Cutting a C₁₈H₁₄ hydrocarbon with three hexagons into fragments: lower bounds in the Hubbard model

The molecule is C₁₈H₁₄, with the SMILES C=Cc1ccc(C=C)c2cc3ccccc3cc12. Its 18 carbons, numbered in that order, have one π orbital each, and the 20 bonds are 1–2–…–8, 9–10–…–18, 3–18, 6–9, 9–18 and 11–16. The Hamiltonian is H = −t Σ hᵢⱼ + U Σ nᵢ↑nᵢ↓, where hᵢⱼ = Σσ (c†ᵢσ cⱼσ + h.c.) hops along a bond. Here t = 1 and U = 2, so energies are in units of t.

We bound E₀, the lowest energy of this finite lattice model with 18 π electrons, using interacting pieces of at most six atoms.

Bounds are rounded outwards (lower ones down, upper ones up), unless marked “about”. Gaps and percentages come from the printed numbers.

From above, the best determinant found, which breaks spin symmetry with |n↑ − n↓| up to 0.43, gives −15.257 and a matrix-product state of bond dimension 200 gives E₀ ≤ −16.504, with a hopping energy of −22.9. For a lower bound, put xᵢ = nᵢ − 1 and qᵢ = xᵢ²/2. Since Σxᵢ = 0, the on-site terms equal 2Σqᵢ. If H is cut into pieces, E₀ is at least the sum of their lowest eigenvalues, each taken over all electron numbers N and spins S (Anderson's bound).

Start with the stars (an atom and its neighbours). A piece that lies inside a larger one is dropped. Each term is shared equally among those of the 16 pieces that contain it. Like pieces share a row.

piece | how many | N, S | energy ≥
−h₁₂ − (1/2)h₂₃ + 2q₁ + q₂ + (1/2)q₃ | 2 | 3, 1/2 | −1.5875
−(1/2)(h₂₃ + h₃₄ + h₃,₁₈) + q₂ + (1/2)(q₃ + q₁₈) + (2/3)q₄ | 2 | 4, 1 | −1.3557
−(1/2)(h₃₄ + h₄₅) + (1/2)q₃ + (2/3)(q₄ + q₅) | 4 | 3, 1/2 | −1.0743
−(1/2)(h₃,₁₈ + h₉,₁₈ + h₁₇,₁₈) + (1/2)(q₃ + q₉ + q₁₈) + (2/3)q₁₇ | 2 | 4, 1 | −1.4061
−(1/2)(h₉,₁₀ + h₁₀,₁₁) + (1/2)(q₉ + q₁₁) + (2/3)q₁₀ | 2 | 3, 1/2 | −1.0971
−(1/2)(h₁₀,₁₁ + h₁₁,₁₂ + h₁₁,₁₆) + (2/3)(q₁₀ + q₁₂) + (1/2)(q₁₁ + q₁₆) | 2 | 4, 1 | −1.3877
−(1/2)(h₁₂,₁₃ + h₁₃,₁₄) + (2/3)(q₁₂ + q₁₃ + q₁₄) | 2 | 3, 1/2 | −1.0513

So E₀ ≥ −2×1.5875 − 2×1.3557 − 4×1.0743 − 2×1.4061 − 2×1.0971 − 2×1.3877 − 2×1.0513 = −20.0680. The pieces' ground states disagree: ⟨h₁₁,₁₂⟩ is 1.11 in {10, 11, 12, 16} but 1.41 in {11, 12, 13} (the symmetry-averaged trial state has 1.01), and ⟨q₃⟩ is 0.068 in {1, 2, 3} but 0.216 in {2, 3, 4, 18} (the trial state has 0.191). Moving a little of a term to the piece where it contributes the higher energy raises the sum.

The next table tunes the shares, then adds a free-electron piece that spans the whole graph (its minimum is −Σ|one-electron levels|), and then lets overlapping pieces trade terms Sᵢ·Sⱼ, xᵢxⱼ and longer hops that cancel in the sum. A linking piece is a bond that those rings miss, with its neighbours if that makes at most six.

pieces | how many | atoms in each | equal | tuned | free piece | trades | gap/hopping energy | seconds
bonds | 20 | 2 | −32.06 | −32.01 | −21.78 | −21.78 | 23% | 0.7
stars | 16 | 3–4 | −20.07 | −18.53 | −18.45 | −18.42 | 8.4% | 0.9
connected triples | 28 | 3 | −22.25 | −20.81 | −19.28 | −19.21 | 12% | 1.6
hexagons with linking pieces | 5 | 5–6 | −19.26 | −19.00 | −18.26 | −17.98 | 6.4% | 4.4
connected sets of four | 46 | 4 | −22.50 | −18.44 | −18.35 | −17.83 | 5.8% | 8.7
bonds with all their neighbours | 18 | 4–6 | −20.36 | −18.23 | −18.13 | −17.27 | 3.3% | 22

For the bonds with all their neighbours, the three steps remove 55%, 3% and 22% of the equal shares' gap. The connected sets of four end above the hexagons with linking pieces, although the latter have up to six atoms. Without the free piece, the tuned bonds do worse than simply dropping U, which gives about −24.22.

Here is a whole certificate on the hexagons with linking pieces, with the shares from the column “trades” rounded. Copies are images under the twofold symmetry of H. A piece's slack is its mean in the symmetry-averaged trial state less its bound.

piece | copies | N, S | energy ≥ | slack
−0.98h₁₂ − 0.04h₁₄ − 0.13h₁,₁₈ − 0.92h₂₃ − 0.38h₃₄ − 0.42h₃,₁₈ + 2(q₁ + q₂ + q₃) + 0.24q₄ + 0.48q₁₈ + 0.06x₃x₄ + 0.07x₃x₁₈ − 0.11x₄x₁₈ + 0.02S₃·S₄ + 0.09S₃·S₁₈ + 0.34S₄·S₁₈ | 2 | 5, 1/2 | −2.171 | 0.130
−0.42(h₃₄ + h₅₆) − 0.15h₃₆ − 0.09(h₃,₁₈ + h₆₉) − 0.87h₄₅ − 0.07(h₄₉ + h₅,₁₈) − 0.03h₉,₁₈ + 1.76(q₄ + q₅) + 0.18(q₉ + q₁₈) − 0.06(x₃x₄ + x₅x₆) − 0.07(x₃x₁₈ + x₆x₉) + 0.11(x₄x₁₈ + x₅x₉) + 0.05x₉x₁₈ − 0.02(S₃·S₄ + S₅·S₆) − 0.09(S₃·S₁₈ + S₆·S₉) − 0.34(S₄·S₁₈ + S₅·S₉) − 0.06S₉·S₁₈ | 1 | 6, 2 | −1.527 | 0.139
−0.52(h₉,₁₀ + h₁₇,₁₈) − 0.06(h₉,₁₆ + h₁₁,₁₈) − 0.32h₉,₁₈ − 0.48(h₁₀,₁₁ + h₁₆,₁₇) + 0.16h₁₀,₁₇ − 0.19h₁₁,₁₆ + 1.34(q₉ + q₁₈) + 2(q₁₀ + q₁₇) + 0.91(q₁₁ + q₁₆) − 0.05x₉x₁₈ − 0.12x₁₁x₁₆ + 0.06S₉·S₁₈ + 0.08S₁₁·S₁₆ | 1 | 6, 0 | −1.794 | 0.501
−0.57(h₁₁,₁₂ + h₁₅,₁₆) − 0.17(h₁₁,₁₄ + h₁₃,₁₆) − 0.15h₁₁,₁₆ − 0.99(h₁₂,₁₃ + h₁₄,₁₅) − 0.03h₁₂,₁₅ − h₁₃,₁₄ + 1.09(q₁₁ + q₁₆) + 2(q₁₂ + q₁₃ + q₁₄ + q₁₅) + 0.12x₁₁x₁₆ − 0.08S₁₁·S₁₆ | 1 | 6, 0 | −3.393 | 0.238
−0.02(h₁₂ + h₇₈) + 0.04(h₁₄ + h₅₈) + 0.13(h₁,₁₈ + h₈₉) − 0.08(h₂₃ + h₆₇) − 0.2(h₃₄ + h₅₆) + 0.15h₃₆ − 0.49(h₃,₁₈ + h₆₉) − 0.13h₄₅ + 0.07(h₄₉ + h₅,₁₈) − 0.48(h₉,₁₀ + h₁₇,₁₈) + 0.06(h₉,₁₆ + h₁₁,₁₈) − 0.65h₉,₁₈ − 0.52(h₁₀,₁₁ + h₁₆,₁₇) − 0.16h₁₀,₁₇ − 0.43(h₁₁,₁₂ + h₁₅,₁₆) + 0.17(h₁₁,₁₄ + h₁₃,₁₆) − 0.66h₁₁,₁₆ − 0.01(h₁₂,₁₃ + h₁₄,₁₅) + 0.03h₁₂,₁₅ | 1 | free | −6.942 | 0.355

So E₀ ≥ −2×2.171 − 1.527 − 1.794 − 3.393 − 6.942 = −17.998. The slacks of all copies add up to 1.493, which is this certificate's gap up to rounding, and 34% of that lies in the piece on {9, 10, 11, 16, 17, 18}. The best entry in the table of all the cuts gives −17.27 ≤ E₀ ≤ −16.504.